Weighted cluster bounds for the ionic t–V model on the chain at n = 1/2

Spinless fermions move on an infinite one-dimensional lattice with sites A and B in each cell. Each cell's bonds, with the far end's cell offset in brackets, are A–B, B–A(1). Each site has two bonds.

  H = Σ_bonds [−t T_ij + V q_i q_j] + Σ_sites ε q_i,

with T_ij = c†_i c_j + h.c. and q_i = n_i − ½. Here t = 1 and V = 1; ε = 1 on A; ε = −1 on B. There are n = 1/2 fermions per site, or 1 per cell, and e is the ground-state energy per site. How well do clusters of 2 to 14 sites bound e from below?

Bounds are rounded outwards (lower ones down, upper ones up), and levels are rounded down unless marked “about”. Unless stated otherwise, gaps and percentages come from the printed numbers.

Single bonds. Sharing each site's terms equally among its bonds writes H as a sum of two-site operators h.
  2 per cell (1 = A, 2 = B): h = −T_12 + q_1 q_2 + 0.5 q_1 − 0.5 q_2. With N = 0 to 2 fermions the lowest levels are 0.25, −0.25 − 0.5√5 ≥ −1.3681 and 0.25.
A bond holds N = 1 on average, and that level lies on the levels' lower convex hull, so e ≥ −1.3681.

Upper bounds come from trial states. Uncorrelated sites, filled at random so as to minimize just the on-site terms, have energy −0.75. A Hartree–Fock state with about equal densities on equivalent sites gives e ≤ −1.019920. A matrix-product state of bond dimension 16 gives e ≤ −1.020548. A gap is the distance from a lower bound to −1.020548, relative to the energy −0.75 + 1.020548 = 0.270548 gained over the uncorrelated sites.

Anderson's clusters. Averaging a ground state over the lattice's symmetries keeps its energy and gives equivalent terms equal means. So if a cluster operator h has the same total coefficient, for each type of term, as one cell of H − μ Σ q_i, then 2e = ⟨h⟩, which is at least the lowest level λ of h over all sectors of particle number. Each bound has its own best μ, and a cluster's means refer to a mixture of the lowest states of h with the right density. The table gives the lower bound on e when each total is shared equally, and when the shares are optimized. Sites are named by position, so B1 is site B of cell 1.
row | sites | bonds | largest sector | equal weights | optimized | gap | seconds
(a) | A0 B0 A1 | 2 | 3 | −1.043887 | −1.043887 | 8.6% | <0.1
(b) | A0 B0 A1 B1 | 3 | 6 | −1.105925 | −1.043887 | 8.6% | <0.1
(c) | A0 B0 A1 B1 A2 | 4 | 10 | −1.031366 | −1.023735 | 1.2% | <0.1
(d) | A0 B0 A1 B1 A2 B2 | 5 | 20 | −1.069190 | −1.023710 | 1.2% | 0.2
(e) | A0 B0 A1 B1 A2 B2 A3 | 6 | 35 | −1.027190 | −1.021258 | 0.26% | 0.1
(f) | A0 B0 A1 B1 A2 B2 A3 B3 | 7 | 70 | −1.054861 | −1.021211 | 0.25% | 0.3
(g) | A0 B0 A1 B1 A2 B2 A3 B3 A4 | 8 | 126 | −1.025308 | −1.020809 | 0.096% | 0.3
(h) | A0 B0 A1 B1 A2 B2 A3 B3 A4 B4 | 9 | 252 | −1.047094 | −1.020775 | 0.084% | 0.9
(i) | A0 B0 A1 B1 A2 B2 A3 B3 A4 B4 A5 B5 | 11 | 924 | −1.042198 | −1.020660 | 0.041% | 3
(j) | A0 B0 A1 B1 A2 B2 A3 B3 A4 B4 A5 B5 A6 B6 | 13 | 3432 | −1.038827 | −1.020618 | 0.026% | 16
With equal weights (b), (d), (f), (h), (i) and (j) each lose to some smaller cluster. Optimized, (c) with 5 sites beats every equal-weight row.

Number the sites as listed, from 1. Row (b) has bonds 12 23 34. Its optimized weights, at μ = 0, round to
  h = −0.46 T_12 − 1.01 T_23 − 0.53 T_34 + 0.36 q_1 q_2 + 0.97 q_2 q_3 + 0.67 q_3 q_4 − 0.21 q_1 + 1.21 q_3 − 1.11 q_2 + 0.11 q_4.
With 0, 1, 2, … fermions the lowest levels are about 0.50, −1.79, −2.088, −2.02, 0.50. The proved minimum gives e ≥ −2.087784/2 = −1.043892. A separate certificate, not shown, has less rounded coefficients, and its own minimum over all particle numbers gives −1.043887.

Row (c) has bonds 12 23 34 45. Its optimized weights, at μ = 0.68, round to
  h = −0.61(T_12 + T_45)/2 − 1.39(T_23 + T_34)/2 + 0.89(q_1 q_2 + q_4 q_5)/2 + 1.11(q_2 q_3 + q_3 q_4)/2 − 0.45(q_1 + q_5)/2 + 0.77 q_3 − 1.68(q_2 + q_4)/2.
The levels are about 1.18, −0.69, −2.048, −2.047, −1.97, −0.18. The proved minimum gives e ≥ −2.047549/2 ≥ −1.023775. A separate certificate with less rounded coefficients gives −1.023735.

Row (g) has bonds 12 23 34 45 56 67 78 89. In its certificate, at μ = 0.225, h is the sum over rows of the coefficient times the average of the operators.
operators | equal share | mean at equal shares (uncertified) | optimized coefficient, rounded
T_ij, total −2:
  T_12, T_89 | 1/4 | 0.55 | −0.129
  T_23, T_78 | 1/4 | 0.43 | −0.396
  T_34, T_67 | 1/4 | 0.45 | −0.653
  T_45, T_56 | 1/4 | 0.45 | −0.822
q_i q_j, total 2:
  q_1 q_2, q_8 q_9 | 1/4 | −0.21 | 0.235
  q_2 q_3, q_7 q_8 | 1/4 | −0.18 | 0.397
  q_3 q_4, q_6 q_7 | 1/4 | −0.19 | 0.623
  q_4 q_5, q_5 q_6 | 1/4 | −0.19 | 0.745
q_i on A, total 0.775:
  q_1, q_9 | 2/5 | −0.37 | −0.13
  q_3, q_7 | 2/5 | −0.36 | 0.468
  q_5 | 1/5 | −0.36 | 0.437
q_i on B, total −1.225:
  q_2, q_8 | 1/2 | 0.35 | −0.297
  q_4, q_6 | 1/2 | 0.38 | −0.928
The levels are about 0.72, −0.45, −1.34, −1.70, −2.042, −2.042, −2.041, −1.49, −0.85, 0.27. The proved minimum gives e ≥ −2.041937/2 ≥ −1.020969. A separate certificate with less rounded coefficients gives −1.020809. Equal weights let ⟨T_12⟩ exceed ⟨T_23⟩ by 0.12, and the optimum brings both to about 0.46.

Reweighting (g) gains 0.004499, or 95% of its gap at equal weights. By the unrounded bounds of separate runs, reweighting only q_i q_j gives 67% of that gain, only T_ij gives 54% and only q_i gives 17%. Reweighting all but q_i q_j gives 96%, all but T_ij gives 83% and all but q_i gives 88%.

Result: −1.020618 ≤ e ≤ −1.020548, a gap of 0.026%. The lower bound comes from row (j), by a separate certificate that is not shown.